Casimir bounds for a Heisenberg magnet on a graph of twelve sites and 14 bonds

Site i has spin sᵢ and spin vector Sᵢ (ħ = 1). Enclose the lowest eigenvalue E₀ of
  (a) H = 5S₁·S₂ + 3S₂·S₃ + 4S₃·S₄ + 4S₃·S₅ + 5S₄·S₆ + 3S₄·S₇ + 5S₅·S₆ + 5S₅·S₈ + 3S₆·S₉ + 5S₆·S₁₀ + 3S₇·S₉ + 4S₇·S₁₁ + 4S₇·S₁₂ + 3S₈·S₁₀, with spin 1/2 on sites 1, 2, 3, 4, 7 and 10; 1 on sites 5, 6, 8, 9, 11 and 12
  (b) H = S₁·S₂ + S₂·S₃ + 3S₃·S₄ + S₃·S₅ + S₄·S₆ + S₄·S₇ + 2S₅·S₆ + 3S₅·S₈ + 3S₆·S₉ + 2S₆·S₁₀ + 2S₇·S₉ + 2S₇·S₁₁ + 3S₇·S₁₂ + 2S₈·S₁₀, with spin 1/2 on sites 1, 3, 4, 5, 10, 11 and 12; 5/2 on sites 2, 6, 7, 8 and 9
  (c) H = 2S₁·S₂ + S₂·S₃ + 2S₃·S₄ + 2S₃·S₅ + 2S₄·S₆ + S₄·S₇ + S₅·S₆ + S₅·S₈ + S₆·S₉ + 2S₆·S₁₀ + 2S₇·S₉ + 2S₇·S₁₁ + 2S₇·S₁₂ + 2S₈·S₁₀, with spin 1 on sites 1, 6, 7 and 9; 1/2 on sites 2, 3, 4, 5, 8, 10, 11 and 12

(a) Giving each term its own lowest eigenvalue, E₀ ≥ −261/4. Larger blocks can do better, and the addition of angular momenta solves some of them.

If the spins of two groups of sites add up to p ≥ q, the scalar product of their spin vectors is at least −q(p + 1). Allowing stars (a site with some of its neighbours), write H as the sum of the left sides in
  4S₁·S₂ ≥ −4·(1/2)·(3/2) = −3
  2S₆·S₁₀ ≥ −2·(1/2)·2 = −2
  S₂·(S₁ + S₃) ≥ −(1/2)·2 = −1
  2S₃·(S₂ + S₄ + S₅) ≥ −2·(1/2)·3 = −3
  2S₄·(S₃ + S₆) ≥ −2·(1/2)·(5/2) = −5/2
  2S₅·(S₃ + S₆ + S₈) ≥ −2·1·(7/2) = −7
  3S₆·(S₄ + S₅ + S₉ + S₁₀) ≥ −3·1·4 = −12
  S₇·(S₁₁ + S₁₂) ≥ −(1/2)·3 = −3/2
  3S₇·(S₄ + S₉ + S₁₁ + S₁₂) ≥ −3·(1/2)·(9/2) = −27/4
  3S₈·(S₅ + S₁₀) ≥ −3·1·(5/2) = −15/2
The shared terms add up: 4 + 1 = 5 for S₁·S₂; 2 + 3 = 5 for S₆·S₁₀, S₄·S₆, S₅·S₆, S₅·S₈; 1 + 2 = 3 for S₂·S₃; 2 + 2 = 4 for S₃·S₄, S₃·S₅; 1 + 3 = 4 for S₇·S₁₁, S₇·S₁₂. So E₀ ≥ −185/4 = −46.25. Allowing bipartite blocks (two groups with every bond between them) gains nothing.

For an upper bound, take the state with
  S₁₁ + S₁₂ (spin 2) and S₇ coupled to spin 3/2 down, with scalar product −3/2 and ⟨S₇ᶻ⟩ = 3/10, ⟨S₁₁ᶻ⟩ = ⟨S₁₂ᶻ⟩ = −9/10
  S₄ + S₅ + S₉ + S₁₀ (spin 3) and S₃ + S₆ + S₈ (spin 5/2) coupled to spin 1/2 down, with scalar product −10 and ⟨S₃ᶻ⟩ = 1/6, ⟨S₄ᶻ⟩ = ⟨S₁₀ᶻ⟩ = −2/9, ⟨S₅ᶻ⟩ = ⟨S₉ᶻ⟩ = −4/9, ⟨S₆ᶻ⟩ = ⟨S₈ᶻ⟩ = 1/3
  the singlet S₁·S₂ = −3/4
In a group of sites at its largest spin p, Sᵢ acts as sᵢ/p times the group's spin, and an inner bond gives sᵢsⱼ. The moments follow from a rule: if spins p and q are coupled to total spin S with Sᶻ = S, the first has the mean z component [S(S+1) + p(p+1) − q(q+1)]/(2S + 2). A bond between separate factors of the state gives ⟨Sᵢᶻ⟩⟨Sⱼᶻ⟩. This gives ⟨H⟩ = 5·(−3/4) + 4·(−1/3) + 4·(−2/3) + 5·(−2/3) + 3·(−2/9)·(3/10) + 5·(−4/3) + 5·(−4/3) + 3·(−4/3) + 5·(−2/3) + 3·(3/10)·(−4/9) + 4·(−3/4) + 4·(−3/4) + 3·(−2/3) = −40.35.

Hence −46.25 ≤ E₀ ≤ −40.35, a gap of 15% of the trial energy's depth below the spectrum's mean (at 0).

(b) Term by term, E₀ ≥ −313/4.

Allowing stars, write H as the sum of the left sides in
  S₁·S₂ ≥ −(1/2)·(7/2) = −7/4
  S₃·S₄ ≥ −(1/2)·(3/2) = −3/4
  S₅·S₈ ≥ −7/4
  S₇·S₁₂ ≥ −7/4
  S₃·(S₂ + S₄ + S₅) ≥ −(1/2)·(9/2) = −9/4
  S₄·(S₃ + S₇) ≥ −(1/2)·4 = −2
  S₅·(S₆ + S₈) ≥ −(1/2)·6 = −3
  S₆·(S₄ + S₅ + S₉ + S₁₀) ≥ −(5/2)·5 = −25/2
  2S₇·(S₁₁ + S₁₂) ≥ −7
  S₈·(S₅ + S₁₀) ≥ −1·(7/2) = −7/2
  2S₉·(S₆ + S₇) ≥ −2·(5/2)·6 = −30
  S₁₀·(S₆ + S₈) ≥ −3
Here 1 + 1 + 1 = 3 for S₃·S₄, S₅·S₈; 1 + 2 = 3 for S₇·S₁₂, S₆·S₉; 1 + 1 = 2 for S₅·S₆, S₆·S₁₀, S₈·S₁₀. So E₀ ≥ −277/4 = −69.25. Allowing bipartite blocks gains nothing.

For an upper bound, take the state with
  S₁ + S₃ (spin 1) and S₂ coupled to spin 3/2 down, with scalar product −7/2 and ⟨S₁ᶻ⟩ = ⟨S₃ᶻ⟩ = 3/10, ⟨S₂ᶻ⟩ = −21/10
  S₄ + S₉ + S₁₁ + S₁₂ (spin 4) and S₆ + S₇ (spin 5) coupled to spin 1 up, with scalar product −24 and ⟨S₄ᶻ⟩ = ⟨S₁₁ᶻ⟩ = ⟨S₁₂ᶻ⟩ = −1/4, ⟨S₆ᶻ⟩ = ⟨S₇ᶻ⟩ = 3/2, ⟨S₉ᶻ⟩ = −5/4
  S₈ and S₅ + S₁₀ (spin 1) coupled to spin 3/2 up, with scalar product −7/2 and ⟨S₅ᶻ⟩ = ⟨S₁₀ᶻ⟩ = −3/10, ⟨S₈ᶻ⟩ = 21/10
This gives ⟨H⟩ = −7/4 − 7/4 + 3·(3/10)·(−1/4) + (3/10)·(−3/10) − 3/2 − 3/2 + 2·(−3/10)·(3/2) + 3·(−7/4) + 3·(−15/2) + 2·(3/2)·(−3/10) + 2·(−15/2) + 2·(−3/2) + 3·(−3/2) + 2·(−7/4) = −62.365.

Hence −69.25 ≤ E₀ ≤ −62.365, a gap of 11% of the trial energy's depth below the spectrum's mean (at 0).

(c) Term by term, E₀ ≥ −24.

Allowing stars, write H as the sum of the left sides in
  2S₁·S₂ ≥ −2
  S₃·S₅ ≥ −3/4
  S₃·(S₂ + S₄ + S₅) ≥ −(1/2)·(5/2) = −5/4
  S₄·(S₃ + S₆) ≥ −5/4
  S₆·(S₄ + S₅ + S₉ + S₁₀) ≥ −7/2
  S₇·(S₉ + S₁₁ + S₁₂) ≥ −1·3 = −3
  S₇·(S₄ + S₉ + S₁₁ + S₁₂) ≥ −7/2
  S₈·(S₅ + S₁₀) ≥ −1
  S₁₀·(S₆ + S₈) ≥ −5/4
Here 1 + 1 = 2 for S₃·S₅, S₃·S₄, S₄·S₆, S₆·S₁₀, S₇·S₉, S₇·S₁₁, S₇·S₁₂, S₈·S₁₀. So E₀ ≥ −35/2 = −17.5. Allowing bipartite blocks gains nothing.

For an upper bound, take the state with
  S₂ and S₁ coupled to spin 1/2 up, with scalar product −1 and ⟨S₁ᶻ⟩ = 2/3, ⟨S₂ᶻ⟩ = −1/6
  S₃ + S₆ + S₈ (spin 2) and S₄ + S₅ + S₁₀ (spin 3/2) coupled to spin 1/2 up, with scalar product −9/2 and ⟨S₃ᶻ⟩ = ⟨S₈ᶻ⟩ = 1/4, ⟨S₄ᶻ⟩ = ⟨S₅ᶻ⟩ = ⟨S₁₀ᶻ⟩ = −1/6, ⟨S₆ᶻ⟩ = 1/2
  S₉ + S₁₁ + S₁₂ (spin 2) and S₇ coupled to spin 1 down, with scalar product −3 and ⟨S₇ᶻ⟩ = 1/2, ⟨S₉ᶻ⟩ = −3/4, ⟨S₁₁ᶻ⟩ = ⟨S₁₂ᶻ⟩ = −3/8
This gives ⟨H⟩ = 2·(−1) + (−1/6)·(1/4) + 2·(−3/8) + 2·(−3/8) + 2·(−3/4) + (−1/6)·(1/2) − 3/4 − 3/8 + (1/2)·(−3/4) + 2·(−3/4) + 2·(−3/2) + 2·(−3/4) + 2·(−3/4) + 2·(−3/8) = −119/8 = −14.875.

Hence −17.5 ≤ E₀ ≤ −14.875, a gap of 18% of the trial energy's depth below the spectrum's mean (at 0). Numerically (uncertified) E₀ ≈ −16.1960, so the upper bound has 50% of the slack.